Lowest level of a nonomino with attractive walls

A · · · ·
B C D E F
G H I · ·

In the union of these 9 unit squares, a particle has the energy ∫|∇ψ|² + ∮αψ², so that ∂ψ/∂n + αψ = 0 on the boundary. Here α = −1.5 on every wall. Bound the lowest eigenvalue λ, in the continuum. Which shared edges matter most to the lower bound?

Bounds are rounded outwards (lower ones down, upper ones up). Gaps and losses come from the printed bounds.

A constant ψ gives λ ≤ (−1.5×16)/9 = −8/3. Along a straight run of squares, the energy per unit probability is at least the lowest level of an interval with the same length and end coefficients.

direction | runs | length | α at the ends | level ≥
along x | A | 1 | −1.5, −1.5 | −3.9219
along x | BCDEF | 5 | −1.5, −1.5 | −2.2550
along x | GHI | 3 | −1.5, −1.5 | −2.3431
along y | ABG | 3 | −1.5, −1.5 | −2.3431
along y | CH, DI | 2 | −1.5, −1.5 | −2.6303
along y | E, F | 1 | −1.5, −1.5 | −3.9219

No square's two runs are cheaper than A's, so slicing gives λ ≥ −6.265.

From above, try a piecewise bilinear ψ with these corner values:

 0  0  ·  ·  ·  ·
 0  0  0  1  4 19
 0  0  0  0  4 19
 0  0  0  0  ·  ·

Summed over A to I, ∫|∇ψ|² = (0 + 0 + 0 + 4 + 76 + 1350 + 0 + 0 + 0)/6 = 715/3 and ∫ψ² = (0 + 0 + 0 + 4 + 220 + 5436 + 0 + 0 + 0)/36 = 1415/9. The integral of ψ² is 2027/3 where α = −1.5. So λ ≤ −13953/2830 ≤ −4.930.

Hersch's method gives each shared edge its own number p, and adds p∫ψ² over that edge to the energy on one side and −p∫ψ² on the other, which changes nothing in total. Each square then separates into intervals with these Robin coefficients at their ends (α at walls), and λ is at least the lowest square's level. The table gives each interval's two coefficients and its ground state, with rounded constants and coordinates measured within the square, and adds up the exact levels, each rounded down.

square | x ends: ground state | y ends: ground state | level ≥
A | (−1.5, −1.5): cosh(1.98x − 0.99) | (1.519, −1.5): sinh(1.50y + 2.5) | −3.9219 − 2.2471 = −6.1690
B | (−1.5, −1.325): cosh(1.91(1−x) − 0.85) | (0.516, −1.519): cosh(1.59y + 0.34) | −3.6540 − 2.5133 = −6.1673
C | (1.325, −1.943): cosh(1.96x + 0.82) | (1.035, −1.5): cosh(1.53y + 0.82) | −3.8337 − 2.3331 = −6.1668
D | (1.943, −1.979): cosh(1.98x + 2.3) | (1.512, −1.5): sinh(1.50y + 2.7) | −3.9193 − 2.2482 = −6.1675
E | (1.979, −1.519): sinh(1.50x + 0.99) | (−1.5, −1.5): cosh(1.98y − 0.99) | −2.2445 − 3.9219 = −6.1664
F | (1.519, −1.5): sinh(1.50x + 2.5) | (−1.5, −1.5): cosh(1.98y − 0.99) | −2.2471 − 3.9219 = −6.1690
G | (−1.5, −1.008): cosh(1.81(1−x) − 0.63) | (−1.5, −0.516): cosh(1.70(1−y) − 0.31) | −3.2791 − 2.8898 = −6.1689
H | (1.008, −1.663): cosh(1.69x + 0.69) | (−1.5, −1.035): cosh(1.82(1−y) − 0.65) | −2.8623 − 3.3065 = −6.1688
I | (1.663, −1.5): sinh(1.49x + 1.5) | (−1.5, −1.512): cosh(1.99y − 0.99) | −2.2255 − 3.9421 = −6.1676

Hence λ ≥ −6.1690, set by A and F. Subdividing tightens this. Each row below uses the optimal p on its grid for the lower bound, and Rayleigh–Ritz with piecewise biquadratic functions for the upper one. Graded parts grow as 1:3:5:… from both ends.

parts per side | numbers p | functions | lower | upper | gap/(−upper) | time
1 | 10 | 53 | −6.1688 | −6.1519 | 0.27% | 7 ms
2 equal | 56 | 177 | −6.1678 | −6.1650 | 0.045% | 10 ms
4 graded | 256 | 641 | −6.16736 | −6.16682 | 0.0088% | 40 ms
8 graded | 1088 | 2433 | −6.167235 | −6.167162 | 0.0012% | 0.1 s
16 graded | 4480 | 9473 | −6.167202 | −6.167187 | 0.00024% | 0.6 s

The undivided squares give −6.169 with optimal p. Here one edge at a time is held at p = 0, a plain Neumann cut, and the others are re-optimized.

edge | size of its best p | λ ≥ | loss
A–B or E–F | 1.52 | −6.553 | 0.384
D–E | 1.98 | −6.194 | 0.025
D–I | 1.51 | −6.170 | 0.001
C–D | 1.94 | −6.170 | 0.001
H–I | 1.66 | −6.169 | <0.001
B–C | 1.32 | −6.169 | <0.001
C–H | 1.03 | −6.169 | <0.001
G–H | 1.01 | −6.169 | <0.001
B–G | 0.52 | −6.169 | <0.001